A spin-5 Bose gas with collision energies 2, 1, 2, 2, 0, 3: bounds for all particle numbers

N bosons of spin f = 5 share one spatial mode, so each has 11 states. With n_F the number of pairs of total spin F = 0, 2, 4, 6, 8, 10,
H = 2 n₀ + n₂ + 2 n₄ + 2 n₆ + 3 n₁₀.
Bound the ground-state energy E_N for every N, and the energy per pair e = lim 2E_N/N².

Bounds are rounded outwards (lower ones down, upper ones up), and the certificate's constant and x_F terms down. Gaps and percentages come from the printed numbers, and pair fractions are rounded to sum to 1.

The energy per pair is linear in the fractions x_F of pairs with each F, and any condensate bounds it from above. In one Zeeman state the x_F are squared Clebsch–Gordan coefficients, and the energies are about 3 for |5⟩, 1.579 for |4⟩, 1.913 for |3⟩, 1.963 for |2⟩, 1.804 for |1⟩ and 1.866 for |0⟩. The lowest has x = (0, 0, 0, 0, 9/19, 10/19). Among all superpositions of two Zeeman states, the following have the two lowest interior minima. The state √p |4⟩ + √(1 − p) |−1⟩ has at most (30/19) p² + 1.80427 (1 − p)² + (8547/4199) p(1 − p), which is at most 1.3453 at p = 0.584. The state √p |3⟩ + √(1 − p) |−2⟩ has at most (3089/1615) p² + 1.96342 (1 − p)² + 1.71114 p(1 − p), which is at most 1.3966 at p = 0.512. Varying all 11 amplitudes gives e ≤ 1.3288, with x ≈ (0, 0.063, 0.251, 0.061, 0.411, 0.214).

For k = 1, …, 10, the rank-k multipole's square, N + 2 Σ R_k(F) n_F with the 6j symbol R_k(F) = 11{5 5 F; 5 5 k}, isn't negative. So G_k = Σ R_k(F) x_F ≥ −1/(N − 1), which tends to 0. Minimizing over the x_F under such conditions bounds e from below. Start from e ≥ 0 at x₈ = 1, and each time impose the violated one that gains most. Only the closest runners-up are named, and bounds come from the unrounded minima.
1. G₃ = (−2730 x₀ − 1232 x₂ + 805 x₄ + 1036 x₆ − 924 x₈ + 900 x₁₀)/2730 is −22/65 there. Imposing G₃ ≥ 0 gives e ≥ 0.9428, at x₆ = 33/70 and x₈ = 37/70. In its place, G₂ (which was −0.45) would give 0.3858.
2. G₂ = (390 x₀ + 277 x₂ + 60 x₄ − 149 x₆ − 174 x₈ + 225 x₁₀)/390 is −0.416 there. Imposing G₂ ≥ 0 gives e ≥ 1.2035, at x₂ ≈ 0.099, x₄ ≈ 0.552 and x₈ ≈ 0.349. In its place, G₁ (which was −0.036) would give 0.9798.
3. G₄ = (234 x₀ + 36 x₂ − 107 x₄ + 36 x₆ + 36 x₈ + 36 x₁₀)/234 is −0.18 there. Imposing G₄ ≥ 0 gives e ≥ 1.3166, at x₂ ≈ 0.23928, x₄ ≈ 0.25175, x₆ ≈ 0.28695 and x₈ ≈ 0.22202. In its place, G₁ (which was −0.39) would give 1.2980.
4. G₁ = (−30 x₀ − 27 x₂ − 20 x₄ − 9 x₆ + 6 x₈ + 25 x₁₀)/30 is −0.425 there. Imposing G₁ ≥ 0 gives e ≥ 1.3276, at x₂ ≈ 0.070, x₄ ≈ 0.252, x₆ ≈ 0.069, x₈ ≈ 0.404 and x₁₀ ≈ 0.205. In its place, G₆ (which was −0.0029) would give 1.3168.
All 10 now hold. As Σ x_F = 1,
2 x₀ + x₂ + 2 x₄ + 2 x₆ + 3 x₁₀ ≥ 1.32759 + 2.7007 G₃ + 1.1527 G₂ + 0.62145 G₄ + 0.025714 G₁ + 1.62467 x₀,
so for every N, 1.32759 N(N − 1) − 4.500564 N ≤ 2E_N ≤ 1.3288 N(N − 1). This certificate is rounded. The unrounded one, which isn't printed, proves the stronger 1.3276.

Unrounded, the best condensate has, for k ≤ 8, G₁ ≈ 0.018, G₂ ≈ 0.00026, G₃ ≈ 6.3×10⁻⁵, G₄ ≈ 0.00040, G₅ ≈ 0.24, G₆ ≈ 0.16, G₇ ≈ 0.020, G₈ ≈ 0.051. With its energy rounded up to 1.3288, the excess of 0.00121 over 1.32759 comes from the certificate's terms (multiplier times value in the unrounded state), led by 0.025714·0.0178 for G₁ (38%), 1.1527·0.000263 for G₂ (25%), 0.62145·0.000398 for G₄ (20%) and 2.7007·6.33×10⁻⁵ for G₃ (14%). The other 3% is rounding.

Any q of the bosons have at least the q-particle ground energy, so that energy per pair also bounds e. It can be taken for the plain H, or after subtracting the best multiples of the G_k.
q | levels | e ≥, plain | e ≥, with G_k | gap | time
2 | 6 | 0.0000 | 1.3276 | 0.30% | 1 ms
3 | 18 | 0.6060 | 1.3276 | 0.30% | 80 ms
4 | 55 | 0.7982 | 1.3276 | 0.30% | 0.2 s
6 | 338 | 0.9297 | 1.3276 | 0.30% | 0.6 s
Gaps are shares of 19/11 − 1.3288, the gain over the mean pair energy. So 1.3276 ≤ e ≤ 1.3288, with the lower bound from the unrounded certificate. With the energy capped at that upper bound, the linear program proves that the optimal condensate has x₀ ≤ 0.001 and a spin per boson, √(30 G₁), of at most 1.18.

At finite N, the bounds on E_N are:
N | ≥ (same certificate) | ≥ (linear program at this N) | ≤ (diagonalization) | ≤ (condensate)
5 | 2.0 | 3.9 | 9.2 | 13.3
6 | 6.4 | 8.4 | 14.0 | 20.0
8 | 19.1 | 21.1 | 30.0 | 37.3
9 | 27.5 | 29.6 | 39.8 | 47.9
12 | 60.6 | 62.8 | 76.2 | 87.8